Weighted Anderson clusters for a spin-(½, 1, ½) Heisenberg strip with three sites, one square and one pendant spin per cell

Each cell n ∈ ℤ has spins aₙ, bₙ and cₙ of lengths ½, 1 and ½ (ħ = 1), and

H = Σₙ [aₙ·bₙ + aₙ·aₙ₊₁ + bₙ·cₙ + bₙ·bₙ₊₁].

Bound the ground-state energy per cell, e, by sharing each coupling among its copies in a finite cluster, equally and then optimally.

Gaps and percentage ranges come from the printed, rounded bounds, and the ranges are rounded outwards (lower ends down, upper ends up).

If the translates of K add up to H, then e is at least K's lowest level. All bounds are verified and rounded outwards. On the consecutive sites a₁, b₁, c₁, a₂, b₂ (written a₁…b₂), equal shares give

K = (1/2) (a₁·b₁ + a₂·b₂) + a₁·a₂ + b₁·c₁ + b₁·b₂.

The sectors of K begin at −3.531 for total spin ½ (6 multiplets), −2.436 for 3/2 (7), −0.556 for 5/2 (4) and 2.25 for 7/2 (1). So e ≥ −3.531.

On b₁…b₃, equal shares give

K = (1/2) (a₂·b₂ + a₃·b₃ + b₁·c₁ + b₂·c₂ + b₁·b₂ + b₂·b₃) + a₂·a₃.

The lowest sectors of K begin at −2.778 for total spin 0 (13 multiplets), −3.2555 for 1 (30), −2.652 for 2 (29) and −1.533 for 3 (17). So e ≥ −3.256.

The lowest multiplet has ⟨a₂·b₂⟩ = −0.55 and ⟨a₃·b₃⟩ = −0.65; ⟨b₁·c₁⟩ = −0.94 and ⟨b₂·c₂⟩ = −0.68; ⟨b₁·b₂⟩ = −1.22 and ⟨b₂·b₃⟩ = −1.37. To first order, moving part of a positive coupling to a copy with a higher mean raises the level. Optimizing and rounding gives

K = 0.75 a₂·b₂ + 0.25 a₃·b₃ + a₂·a₃ + b₂·c₂ + 0.5 b₁·b₂ + 0.5 b₂·b₃.

The lowest sectors of K begin at −2.723 for total spin 0, −3.1904 for 1, −3.1904 for 2 and −2.290 for 3. So e ≥ −3.191. These shares leave c₁ out altogether. This cluster's −3.186 in the table below uses the shares before rounding.

Matrix-product states of bond dimension χ give e ≤ −2.730 (χ = 2), −2.841 (χ = 4), −2.902 (χ = 8), −2.914 (χ = 16), −2.920 (χ = 32) and −2.921 (χ = 48). For 10 of the 18 clusters tried, picked by their results, the table has the lower bound with equal shares, that level's total spin, and the bound with optimized shares. A gap is the distance to −2.921 as a fraction of |e| ≈ 2.921.

cluster | spins | states | equal shares | total spin | gap | optimized | gap | time
a₁…b₂ | 5 | 72 | −3.531 | ½ | 21% | −3.516 | 20% | 0.01 s
a₁…c₂ | 6 | 144 | −3.516 | 0 | 20% | −3.516 | 20% | 0.01 s
b₁…b₃ | 7 | 432 | −3.256 | 1 | 11% | −3.186 | 9.1% | 0.06 s
c₁…a₄ | 8 | 576 | −3.340 | degenerate | 14% | −3.331 | 14% | 0.06 s
a₁…b₃ | 8 | 864 | −3.196 | ½ | 9.4% | −3.088 | 5.7% | 0.09 s
b₁…c₃ | 8 | 864 | −3.258 | ½ | 12% | −3.181 | 8.9% | 0.07 s
b₁…a₄ | 9 | 1728 | −3.129 | 1 | 7.1% | −3.068 | 5.0% | 0.1 s
a₁…a₄ | 10 | 3456 | −3.129 | ½ | 7.1% | −3.054 | 4.6% | 0.3 s
a₁…b₄ | 11 | 10368 | −3.115 | ½ | 6.6% | −3.020 | 3.4% | 0.6 s
b₁…c₄ | 11 | 10368 | −3.114 | ½ | 6.6% | −3.035 | 3.9% | 0.7 s

So −3.020 ≤ e ≤ −2.921. The lower bound comes from the row a₁…b₄, whose shares are listed below. Optimized, a₁…b₃ already beats the −3.114 of eleven spins with equal shares. The cluster c₁…a₄, which cuts a₁·a₂, b₁·c₁, b₁·b₂ on the left and a₄·b₄, a₄·a₅, b₃·b₄ on the right, leaves an optimized gap of 0.410, which is 2.5 times the 0.167 of a₁…b₃, which cuts a₀·a₁, b₀·b₁ on the left and a₃·a₄, b₃·c₃, b₃·b₄ on the right. On b₁…a₄ optimizing gains 0.061. With the rest kept equal, reweighting aₙ·bₙ alone recovers 0.6% of the unrounded gain; aₙ·aₙ₊₁ alone, 2%; bₙ·cₙ alone, 91%; bₙ·bₙ₊₁ alone, 1% (separate gains need not add up).

On a₁…b₄, the rounded shares below, listed from left to right, prove e ≥ −3.020. At the optimum, some state of the lowest level gives all copies of a term one mean. The means are uncertified.

term | copies' means at equal shares | new shares | common mean at the optimum | trial state
aₙ·bₙ | −0.68, −0.57, −0.57, −0.78 | 0.05, 0.52, 0.44, −0.01 | −0.653 | −0.667
aₙ·aₙ₊₁ | −0.44, −0.35, −0.41 | 0.29, 0.49, 0.22 | −0.378 | −0.346
bₙ·cₙ | −0.89, −0.81, −0.75 | 0.09, 0.5, 0.41 | −0.785 | −0.800
bₙ·bₙ₊₁ | −1.25, −1.07, −1.40 | 0.3, 0.49, 0.21 | −1.204 | −1.109

The classical energy is −2.25, so fluctuations deepen it by 29.8 to 34.3%. Linear spin-wave theory gives −2.8669, above [−3.020, −2.921].

With coupling J on bₙ·bₙ₊₁, the cluster b₁…b₃ has these rounded best shares. The upper bounds use χ ≤ 16.

J | equal-share bound | shares of aₙ·bₙ | bₙ·cₙ | bₙ·bₙ₊₁ | e ≥ | e ≤
0.25 | −2.385 | 0.7, 0.3 | 0.2, 0.8 | 0.2, 0.05 | −2.359 | −2.218
0.5 | −2.645 | 0.7, 0.3 | 0.1, 0.9 | 0.3, 0.2 | −2.605 | −2.413
1.5 | −3.925 | 0.75, 0.25 | 0, 1 | 0.75, 0.75 | −3.829 | −3.498
2 | −4.622 | 0.75, 0.25 | 0, 1 | 1, 1 | −4.503 | −4.116